4-state Potts model on the square lattice, with J₁, J₂ and J₃

The infinite square lattice consists of the integer points (x, y), with metric R² = x² + y². Each site has one of 4 colours s, and H = Σ J δ(sᵢ, sⱼ), counting each pair once, with couplings labelled by symmetry class.

class | R² | example | pairs per site
1 | 1 | (0,0) to (1,0) | 2
2 | 2 | (0,0) to (1,1) | 2
3 | 4 | (0,0) to (2,0) | 2

Bound the ground-state energy per site, E₀, for (J₁, J₂, J₃) = (−3, 1, 1), (−8, 5, 4) and (−10, 11, 3).

With spatial averages P = ⟨δ(sᵢ, sⱼ)⟩, the energy per site is E = 2J₁P₁ + 2J₂P₂ + 2J₃P₃. An inequality that holds in every state of a small cluster can be averaged over all the cluster's symmetry images. That makes it a linear constraint on these moments in any configuration, periodic or not. Below, a, b, c, … are the values on a cluster's sites, in order, and brackets give the classes of their pairs. Each step adds a constraint that the last optimum violates, and minimizes E again. The steps were picked from a wider search, with the final certificate known.

For (−3, 1, 1), E = −6P₁ + 2P₂ + 2P₃. Term by term, E ≥ −6 at the moments (P₁, P₂, P₃) = (1, 0, 0).
On the straight row a (0,0), b (1,0), c (2,0) [ab, bc in class 1; ac in 3], weights 1, −1, 1 give ⟨Σ N²⟩ = 3 − 4P₁ + 2P₃ ≥ 1, or L₁ = 1 − 2P₁ + P₃ ≥ 0. Here N is the total weight of the sites of one colour, and 4 integers with a given sum have the least Σ N² when as equal as possible. It was −1 at the last optimum; now linear programming gives E ≥ −4 at (1, 0, 1).
On the right triangle a (0,0), b (1,0), c (0,1) [ab, ac in 1; bc in 2], weights −1, 1, 1 give ⟨Σ N²⟩ = 3 − 4P₁ + 2P₂ ≥ 1, or L₂ = 1 − 2P₁ + P₂ ≥ 0. It was −1; now E ≥ −3 at (1/2, 0, 0).
On a (−1,0), b (0,0), c (1,0), d (0,1) [ab, bc, bd in 1; ad, cd in 2; ac in 3], weights 1, −1, 1, 1 give ⟨Σ N²⟩ = 4 − 6P₁ + 4P₂ + 2P₃ ≥ 1+1, or L₃ = 1 − 3P₁ + 2P₂ + P₃ ≥ 0. It was −1/2; now E ≥ −8/3 at (2/3, 1/3, 1/3).
On the centred square a (0,−1), b (−1,0), c (0,0), d (1,0), e (0,1) [ac, bc, cd, ce in 1; ab, ad, be, de in 2; ae, bd in 3], weights 1, 1, −2, 1, 1 give ⟨Σ N²⟩ = 8 − 16P₁ + 8P₂ + 4P₃ ≥ 1+1, or L₄ = 3 − 8P₁ + 4P₂ + 2P₃ ≥ 0. It was −1/3; now E ≥ −5/2 at (3/4, 1/2, 1/2).
The certificate is E + 5/2 = L₁ + (1/2)L₄, in which no term is negative. From above, a search of periodic cells suggests colour 1 where y ≡ 0, 1 mod 4; otherwise colour 2 (4-site cell). Per cell 6 of 8, 4 of 8 and 4 of 8 pairs are alike, which matches the optimum, so E₀ = −5/2.
Relative to the ordering energy (a uniformly random configuration’s energy minus this one’s), −1/2 + 5/2 = 2, the gap went 175%, 75%, 25%, 8.3%, 0, and dropping one constraint reopens it to 38% (L₁) or 8.3% (L₄). For general couplings the multipliers are −J₁ − 2J₂ on L₁, −2J₁ − 2J₂ − 4J₃ on L₂ and (J₁ + 2J₂ + 2J₃)/2 on L₄. Varying J₂ alone, the proof holds for 1/2 ≤ J₂ ≤ 1. Below 1/2 the structure is beaten by colour 1 everywhere, with moments (1, 1, 1). Above 1 it is beaten by colour 1 where 3x + 2y ≡ 0, 1, 3, 10 mod 12; colour 2 for 2, 4, 5, 7; otherwise colour 3 (12-site cell), with moments (1/2, 1/4, 0).

For (−8, 5, 4), E = −16P₁ + 10P₂ + 8P₃. With L₁ to L₄, E ≥ −11/2 at (1/2, 1/4, 0).
The certificate is E + 11/2 = 4L₃ + (1/2)L₄ + 3P₃. Take colour 1 where 3x + 2y ≡ 0, 1, 3, 10 mod 12; colour 2 for 2, 4, 5, 7; otherwise colour 3 (12-site cell). Per cell 12 of 24, 6 of 24 and 0 of 24 pairs are alike, which matches the optimum, so E₀ = −11/2.
Relative to the ordering energy, 1/2 + 11/2 = 6, dropping one constraint reopens the gap to 8.3% (L₃). Dropping just L₄ costs nothing. As P₁ = 1/2 + L₃ − (1/2)L₄, any configuration within ε of E₀ has 1/2 − ε ≤ P₁ ≤ 1/2 + (1/4)ε.

For (−10, 11, 3), E = −20P₁ + 22P₂ + 6P₃. With L₁ to L₄, E ≥ −7 at (1/2, 0, 1/2).
The certificate is E + 7 = 4L₃ + L₄ + 10P₂. Take colour 1 where y ≡ 0 mod 3; colour 2 for 1; otherwise colour 3 (3-site cell). Per cell 3 of 6, 0 of 6 and 3 of 6 pairs are alike, which matches the optimum, so E₀ = −7.
Relative to the ordering energy, 2 + 7 = 9, dropping one constraint reopens the gap to 5.6% (L₃). Dropping just L₄ costs nothing. The simpler choice of colour 1 where y ≡ 0 mod 2; otherwise colour 2 (2-site cell) has moments (1/2, 0, 1), so the certificate's nonzero terms are L₃ = 1/2 and L₄ = 1, and it lies 4·(1/2) + 1 = 3 above the lower bound.

The searches whose results were kept took 0.02 s, with candidate clusters and inequalities already listed.